Magnetization steps of spins 3/2 on a polyhedron of 12 triangles and 4 quadrilaterals

All 12 sites have spin s = 3/2. H = Σ J Sᵢ·Sⱼ over 26 bonds:
J = 1 on the path 1–2–…–12, 1–5, 1–8, 1–9, 2–4, 2–5, 3–9, 3–10, 4–6, 4–12, 5–7, 6–12, 7–11, 8–11, 9–11, 10–12
Bound the lowest energy E(S) of each total spin. With M the total Sᶻ, which M are provably the ground state's in H − hM?

Bounds on E(S) are rounded outwards (lower ones down, upper ones up), and the largest ε is rounded up. Gaps, steps and percentages come from the printed numbers.

The polarized state has E(18) = 26×2.25 = 58.5. A magnon Σ uᵢS⁻ᵢ lowers this by ε if εuᵢ = Σⱼ J sⱼ(uᵢ − uⱼ). Here Σⱼ J sⱼ is 6 on {1,2,3,6,7,8,10,12} and 7.5 on {4,5,9,11}, which leads to ε(ε − 3)(ε − 6)(ε − 9)³(ε³ − 21ε² + 135ε − 513/2)² = 0. The largest ε is the top root of ε³ − 21ε² + 135ε − 513/2, just under 10.3549 (2-fold). With each spin split into 2s spins 1/2, magnons are bosons whose hard cores and SᶻSᶻ repulsion (J > 0) only raise the energy, so E(18 − k) ≥ 58.5 − 10.3549k, and ε is the saturation field.

For S = 16, split H − 11.25M into solvable pieces and their symmetry images, whose minima add up to a lower bound. S(A) sums the spins on the sites A, and a ⊗ b → c gives the sizes of two spins and of their sum. M′ is a piece's own M:
  0.5 S₁·S(2,8) − 2.25M′ is least at 3/2 ⊗ 3 → 7/2: 0.5×0 − 2.25×(7/2) = −7.875; likewise S₃·S(2,10), S₇·S(6,8) and S₁₂·S(6,10)
  0.5 S₄·S(3,12) − 2.25M′ is least at 3/2 ⊗ 3 → 7/2: 0.5×0 − 2.25×(7/2) = −7.875; likewise S₅·S(1,7), S₉·S(1,3) and S₁₁·S(7,12)
  0.25 S(1,2,5)² − 2.25M′ is least at spin 7/2: 0.25×15.75 − 2.25×(7/2) = −3.9375 [8 images]
  0.25 S(2,4,5)² − 2.25M′ is least at spin 7/2: 0.25×15.75 − 2.25×(7/2) = −3.9375; likewise S(4,5,6)², S(8,9,11)² and S(9,10,11)²
Bonds in several pieces get their full J: 2×0.5 = 1 on 1–2, 1–5, 2–4, 4–5 (and bonds equivalent by symmetry). The pieces' fields total 5×2.25 = 11.25 on every site. Subtract the squares' s(s+1) terms, 33.75. The sum is −4×7.875 − 4×7.875 − 8×3.9375 − 4×3.9375 − 33.75 = −144, so at M = S, E(S) ≥ −144 + 11.25S.

A moment bound minimizes ⟨H⟩ requiring only ⟨O†O⟩ ≥ 0 for spin polynomials O of a given degree, and that S² acts as S(S+1) in the moments used. From degree 2 it also uses two facts about a sector's lowest state: ⟨[H, Sᵢ·Sⱼ×Sₖ]⟩ = 0, and ⟨[O, [H, O]]⟩ ≥ 0 for O = Σ c Sᵢ·Sⱼ. At S = 16 the sizes are 13 (<0.1 s) and 330 (0.4 s) moments. Certified bounds on E(S), with the pieces retuned for each S:
S | multiplets | magnons ≥ | pieces ≥ | degree 1 ≥ | degree 2 ≥ | trial ≤
17 | 11 | 48.145 | 47.250 | 30.902 | 47.794 | 48.146
16 | 66 | 37.790 | 36.000 | 21.391 | 37.720 | 38.126
15 | 286 | 27.435 | 25.000 | 12.496 | 28.276 | 28.981
14 | 989 | 17.080 | 14.750 | 4.215 | 19.460 | 20.241
13 | 2871 | 6.725 | 5.937 | −3.458 | 11.276 | 12.291
12 | 7216 | −3.630 | −2.100 | −10.527 | 3.726 | 4.825
11 | 16,016 | −13.985 | −10.000 | −17.000 | −3.186 | −1.956
10 | 31,812 | −24.340 | −17.500 | −22.884 | −9.464 | −8.168
9 | 57,068 | −34.695 | −22.500 | −28.188 | −15.120 | −13.748
8 | 93,016 | −45.049 | −27.500 | −32.918 | −20.168 | −18.736
7 | 138,216 | −55.404 | −32.500 | −37.081 | −24.622 | −23.126
6 | 187,396 | −65.759 | −37.500 | −40.680 | −28.490 | −26.957
5 | 231,308 | −76.114 | −40.500 | −43.714 | −31.778 | −30.211
4 | 258,192 | −86.469 | −43.500 | −46.177 | −34.478 | −32.899
3 | 256,816 | −96.824 | −46.500 | −48.062 | −36.575 | −34.982
2 | 220,286 | −107.179 | −49.500 | −49.354 | −38.057 | −36.475
1 | 149,226 | −117.534 | −49.500 | −50.040 | −38.906 | −37.346
0 | 52,844 | −127.889 | −49.500 | −49.971 | −39.094 | −37.673

Relative to the spectrum's width, about 58.5 + 37.673 = 96.173, the worst gaps to the trial energies are 94% for magnons (at S = 0), 14% for pieces (at S = 2), 18% for degree 1 (at S = 17) and 1.7% for degree 2 (at S = 3).

M = S is lowest wherever its trial energy − hS is below the lower bound − hS′ of every other spin S′. That proves these steps below saturation:
  M = 16 between h = 38.126 − 28.276 = 9.85 and 48.145 − 38.126 = 10.019
This, at 8/9 of the full M, spans 1.6% of the saturation field. The table leaves M = 0, 1, 2, 3, 4, 5, 6, 7, 8, 9, 10, 11, 12, 13, 14, 15 and 17 undecided.